Weighted clusters for the spin-1/2 Heisenberg model on the frustrated bilayer honeycomb lattice, J = (0.2, 0.5, 1)

Spins 1/2 sit on the infinite frustrated bilayer honeycomb lattice. Its 2D cell has four sites (A1 to A4), and A4(−1,0) is A4 shifted by (−1,0) cells. Each cell's 14 bonds form three symmetry classes:
class 1, J₁ = 0.2: A1–A4, A1–A4(−1,0), A1–A4(0,−1), A2–A3, A2–A3(1,0), A2–A3(0,1) (in a layer, making separate nets)
class 2, J₂ = 0.5: A1–A3, A2–A4 (rungs, making dimers)
class 3, J₃ = 1: A1–A2, A1–A2(−1,0), A1–A2(0,−1), A3–A4, A3–A4(−1,0), A3–A4(0,−1) (diagonals between the layers, making separate nets)
H = Σ J Sᵢ·Sⱼ counts each bond once, with ħ = 1. Bound the ground-state energy per site, e.

Bounds are rounded outwards (lower ones down, upper ones up). Gaps and percentages come from the printed numbers.

Let c₁, c₂, c₃ be the means of ⟨S·S⟩ over each class. Then e = 0.3 c₁ + 0.25 c₂ + 1.5 c₃. Adding angular momenta shows 3c₃ ≥ −5/4 on a three-arm star (A1, A2, A2(−1,0), A2(0,−1)), c₁ + 3c₃ ≥ −3/2 on a four-arm star (A1, A2, A4, A2(−1,0), A2(0,−1)) and c₁ + c₂ + c₃ ≥ −3/4 on a triangle (A1, A2, A3). Multiplying by 11/30, 0.05 and 0.25 and summing gives e ≥ −0.7209.

Any state bounds e from above. These repeat a unit along the given cell vectors, perhaps with commuting or disjoint gates on top, so that interval arithmetic can evaluate them on the infinite lattice.
optimized unit | repeated by | e ≤
four unentangled spins | (1,0) (0,1) | −0.3875 + 10⁻⁶
four spins with 14 commuting gates exp(−iθSᶻSᶻ), one a bond, in local axes | (1,0) (0,1) | −0.5277
one 16-site and one 8-site cluster | (3,−3) (1,1) | −0.4992
one 16-site cluster joined by four 4-site gates | (2,0) (0,2) | −0.5438

For Anderson's cluster bound, spread one cell's total couplings, 1.2 for c₁, 1 for c₂ and 6 for c₃, over the matching terms in a cluster, to make an operator W. Averaged over its symmetry copies, ⟨W⟩ = 4e in the ground state, so e ≥ λ/4 for its lowest eigenvalue λ. The weights can be tuned, and other terms added with weights that cancel over equivalent places, since neither changes that average. These are six of 45 clusters tried with tuned weights, each the best trade-off of bound and simplicity in its size range, except IV, picked as a weaker contrast:
I, a triangle with two of its nine neighbours: A1, A2, A3, A1(1,0), A1(0,1)
II, a class-2 bond with its six neighbours: A1, A3, A2, A4, A2(−1,0), A2(0,−1), A4(−1,0), A4(0,−1)
III, A1 with four of its seven neighbours and six further sites: A1, A3, A2, A2(−1,0), A2(0,−1), A1(1,0), A1(−1,0), A1(0,1), A1(0,−1), A1(1,−1), A1(−1,1)
IV, a tetrahedron with its eight neighbours: A1, A2, A3, A4, A1(1,0), A1(0,1), A2(−1,0), A2(0,−1), A3(1,0), A3(0,1), A4(−1,0), A4(0,−1)
V, a class-2 bond with five of its six neighbours and six further sites: A1, A3, A2, A2(−1,0), A2(0,−1), A4(−1,0), A4(0,−1), A1(1,−1), A1(−1,1), A3(1,−1), A3(−1,1), A1(−1,0), A1(0,−1)
VI, A1 with its seven neighbours and six further sites: A1, A3, A4, A4(−1,0), A4(0,−1), A2, A2(−1,0), A2(0,−1), A1(1,0), A1(−1,0), A1(0,1), A1(0,−1), A1(1,−1), A1(−1,1)

The table has certified lower bounds on e, with the number of free weights in brackets. The gap is from a row's best bound to the best trial state's energy, relative to that energy's magnitude, 0.5438.
cluster | sites | bonds by class | equal weights | tuned weights | added pair terms | added four-site terms | gap | seconds
I | 5 | 1+1+3 | −0.7049 | −0.6791 (1) | −0.6718 (2) | −0.6718 (3) | 24% | <0.1
II | 8 | 6+4+6 | −0.6458 | −0.6281 (1) | none free | none free | 16% | 0.3
III | 11 | 3+1+9 | −0.6964 | −0.6027 (1) | −0.5885 (4) | −0.5877 (17) | 8.1% | 0.7
IV | 12 | 10+6+10 | −0.6570 | −0.6273 (3) | −0.6273 (5) | −0.6273 (43) | 15% | 1
V | 13 | 11+5+11 | −0.6748 | −0.6037 (12) | −0.5824 (30) | not run | 7.1% | 6
VI | 14 | 12+4+12 | −0.6358 | −0.5913 (5) | −0.5811 (10) | not run | 6.9% | 4
On VI, tuned weights close 48% of the gap from −0.6358 and added pair terms 11%. The 11 sites of III beat the 12 of IV by 0.0396.

Number the sites of VI from 1 to 14. Each row's terms share its weight evenly.
for | terms | equal weight | mean in a ground state of that W | tuned weight
c₁ | 1–3, 1–4, 1–5 | 0.3 | −0.234 | 0.76
c₁ | 2–6, 2–7, 2–8 | 0.3 | −0.098 | 0.4
c₁ | 3–9, 3–11, 4–10, 4–14, 5–12, 5–13 | 0.6 | −0.284 | 0.04
c₂ | 1–2 | 0.25 | 0.143 | 0.22
c₂ | 3–6, 4–7, 5–8 | 0.75 | 0.171 | 0.78
c₃ | 1–6, 1–7, 1–8 | 1.5 | −0.301 | 3.84
c₃ | 2–3, 2–4, 2–5 | 1.5 | −0.414 | 0.17
c₃ | 6–9, 6–11, 7–10, 7–14, 8–12, 8–13 | 3 | −0.455 | 1.99
Equal weights let c₃ be −0.455 on 6–9 but −0.301 on the equivalent 1–6. Tuning gives these two terms the weights 0.33 and 1.3, and both means become −0.384 in a mixture of the tuned W's lowest states. For total Sᶻ = 1, 2, 3, 4, 5, W's lowest levels are −2.3652, −2.3652, −2.3652, −2.3170, −1.6908, and no other sector goes below the least of them. With these rounded weights, interval Cholesky factorization proves W ≥ −2.3652, so e ≥ −0.5913.

That optimum still tells apart operators that the lattice makes equivalent. Added terms equalize the set below, the best of up to four tried, using four of the five further free weights.
added terms | mean beforehand | weight
S·S on 1–9, 1–10, 1–11, 1–12, 1–13, 1–14 | 0.191 | −0.93
S·S on 3–4, 3–5, 4–5 | 0.221 | 0.08
S·S on 6–7, 6–8, 7–8 | 0.195 | −0.01
S·S on 9–11, 10–14, 12–13 | 0.250 | 0.86
S·S on 9–13, 10–12, 11–14 | 0.205 | 0
The eight earlier weights are now 0.59, 0.68, −0.07, 0.61, 0.39, 3.37, 0.17, 2.46. With this rounding, W ≥ −2.3245, so e ≥ −0.5812, a gain of 0.0101. The table's −0.5811 comes from a separate certificate, with all ten free weights tuned to seven decimals.

The best lower bound is the table's entry for VI with added pair terms, whose certificate isn't printed. So −0.5811 ≤ e ≤ −0.5438, which is 0.1563 to 0.1936 below the unentangled state's −0.3875. Diagonalizing 20 sites with periods (2,−3) (1,1) gives an uncertified −0.5919, which the lower bound rules out for the infinite lattice.
uncertified mean | optimum of cluster VI | best trial state | difference × coefficient in e
c₁ | −0.1953 | −0.1468 | 0.0146
c₂ | 0.1702 | 0.1454 | −0.0062
c₃ | −0.3767 | −0.3574 | 0.0290
The last column adds up to 0.0374, which differs from cluster VI's gap of 0.0373 owing to rounding.

Retuning cluster III, without added terms, at other values of J₁ gives these bounds, beside its uncertified means:
J₁ | e ≥ | c₁ | c₂ | c₃
−0.4 | −0.7917 | 0.24 | −0.36 | −0.37
−0.2 | −0.7194 | 0.24 | −0.35 | −0.37
0 | −0.6476 | 0.24 | −0.33 | −0.38
0.4 | −0.6952 | −0.36 | 0.25 | −0.36
0.6 | −0.8071 | −0.38 | 0.24 | −0.35
1 | −1.0431 | −0.40 | 0.22 | −0.33
Used as a trial state at another J₁, the original ground state has energy e + (1.5 c₁)(J₁ − 0.2), which can't be below that row's bound. Since e ≤ −0.5438, J₁ = 1 gives c₁ ≥ (−1.0431 + 0.5438)/1.2 ≥ −0.417.